The inverse-distance sum at F in BeF₂ from density matrices under an energy cap

BeF₂ is linear, in the order F–Be–F along z. It has F–Be = 1.39 Å. Ĥ is the Coulomb Hamiltonian of 10 electrons (12 more are frozen) in 9 orbitals: 4σg² 1πu⁴ 1πg⁴ of Hartree–Fock (RHF) in cc-pVDZ, and the 4 virtual combinations closest to the ANO-RCC-MB space. Its rounded integrals define a finite-basis problem, not the continuum one. Energies are in mEh, with totals counted from E(RHF) = −213.679 Eh. The Fock levels are 4σg −687 (95% on F), 1πu −653 (91% on F), 1πg −630 (100% on F), 5σg 197 (87% on Be), 2πu 203 (91% on Be) and 4σu 588 (79% on Be). Percentages are uncertified weights of orbitals on sets of like atoms and, below, of vectors in excitations i → a of the RHF determinant (only the largest are listed).

ψ is the lowest of 726 ¹Ag states (in D₂h), and A is the inverse-distance sum at F, Σ1/r over the active electrons, with r measured from the F nucleus, averaged over the 2 such atoms (in a₀⁻¹). Operators are projected on these states. Enclose ⟨A⟩ in ψ by semidefinite programs over the 288 elements of the one- and two-electron density matrices, given the electron number N, the spin S and an upper bound U on the energy. Bounds are rounded outwards. Widths are taken from the printed bounds; other table entries, intermediate steps and diagnostics use unrounded values.

The one-electron matrix of A has the rounded eigenvalues 0.301 (×2), 0.372, 0.472, 0.7 (×2), 0.719, 0.749 (×2). Filling the unrounded ones from either end with 5 pairs gives A₋ = 4.29 ≤ A ≤ A₊ = 7.24. Shell by shell, RHF gives 2×0.6814 (4σg) + 4×0.6739 (1πu) + 4×0.6999 (1πg) ≈ 6.858. Every state has ⟨O†O⟩ ≥ 0 for O ~ aa (D), a†a† (Q) and a†a (G), and ⟨O†O + OO†⟩ ≥ 0 for aaa (T1) and a†aa (T2). For O ~ a†a that keep its spin and spatial symmetry, the eigenstate ψ also obeys 3 Brillouin equations ⟨[Ĥ, O]⟩ = 0 (B) and, being the lowest, stability, ⟨[O†, [Ĥ, O]]⟩ ≥ 0 (St). So ⟨A⟩ lies between the extremes of A over all density matrices that pass these tests and have ⟨Ĥ⟩ ≤ U; no gap is needed. With U = −18.44, from full CI, verified dual solutions give these intervals, whose widths are in units of 0.0333, the distance from RHF's 6.8581 to the uncertified true 6.8248:
conditions | largest block | seconds | energy ≥ | ⟨A⟩ | width
D and occupations ≤ 2 | 12 | 0.42 | −9479 | [4.96, 7.24] | 68
DQ | 12 | 0.50 | −303 | [5.39, 6.95] | 47
DQG | 15 | 1.2 | −23.1 | [6.75, 6.88] | 3.9
DQG + B | 15 | 1.0 | −23.1 | [6.791, 6.839] | 1.4
DQG + T1 + T2 | 98 | 28 | −18.62 | [6.813, 6.836] | 0.69
DQG + T1 + T2 + B | 98 | 24 | −18.62 | [6.8203, 6.8285] | 0.25

B removes 63% of the DQG width. It cannot raise the energy bound, since the relaxed set is closed under orbital rotations. T1 and T2 take the distance from that bound to U from 4.66 to 0.18, for which a square-root law predicts a width of 0.13×√(0.18/4.66) ≈ 0.026; it is 0.023. Keeping occupations between 0 and 2, DQG + B gives [6.786, 6.840] without D, [6.762, 6.841] without Q and [5.39, 6.85] without G.

On states of this N and S, with the squares O†O sorted by O's spin, the DQG certificates read, with rounded multipliers, A − 6.75 ⪰ 0.00674(U − Ĥ) + squares, whose mean in ψ includes 76% from singlet G, 7.4% from singlet Q and 7.1% from triplet Q; and 6.88 − A ⪰ 0.00624(U − Ĥ) + squares, whose mean in ψ includes 71% from singlet G, 11% from triplet G and 8.2% from triplet Q. DQG's extreme one-electron density matrices (uncertified) differ most in:
element | of A | at the minimum | in ψ | at the maximum
1πu–2πu | 0.168 | −0.115 | −0.037 | 0.027
4σg–5σg | 0.108 | −0.031 | −0.001 | 0.033
2πu (one orbital) | 0.376 | 0.023 | 0.011 | 0.008
1πu (one orbital) | 0.674 | 1.982 | 1.994 | 1.994
The minimum has |⟨[Ĥ, O]⟩| = 110 for the rotation of 1πu into 2πu, and a violated doublet T2 condition, led by a†(1πg) a(1πu) a(2πu). The maximum has |⟨[Ĥ, O]⟩| = 100 for the rotation of 1πu into 2πu, and a violated doublet T2 condition, led by a†(1πg) a(1πu) a(2πu).

Looser caps give these intervals, beside the extremes over genuine states under the same cap:
cap U | all ¹Ag states (uncertified) | DQG | DQG + B | DQG + B + St
none | – | [4.29, 7.24] | [4.33, 6.92] | [5.01, 6.86]
0 (RHF) | [6.70, 6.94] | [6.67, 6.95] | [6.75, 6.87] | [6.75, 6.86]
−17.3 (CISD) | [6.795, 6.854] | [6.74, 6.89] | [6.787, 6.841] | [6.787, 6.841]
−18.44 (full CI) | [6.8218, 6.8278] | [6.75, 6.88] | [6.791, 6.839] | [6.791, 6.839]

Under the RHF cap, DQG + B gives a narrower interval than perfect knowledge of which density matrices belong to states would. With no cap, B and St leave 63% of DQG's interval, and B alone 88%. The RHF value, 6.85812, is first excluded by DQG + B, and DQG + T1 + T2 + B proves that correlation in this space lowers ⟨A⟩ by 0.0296 to 0.0379 a₀⁻¹.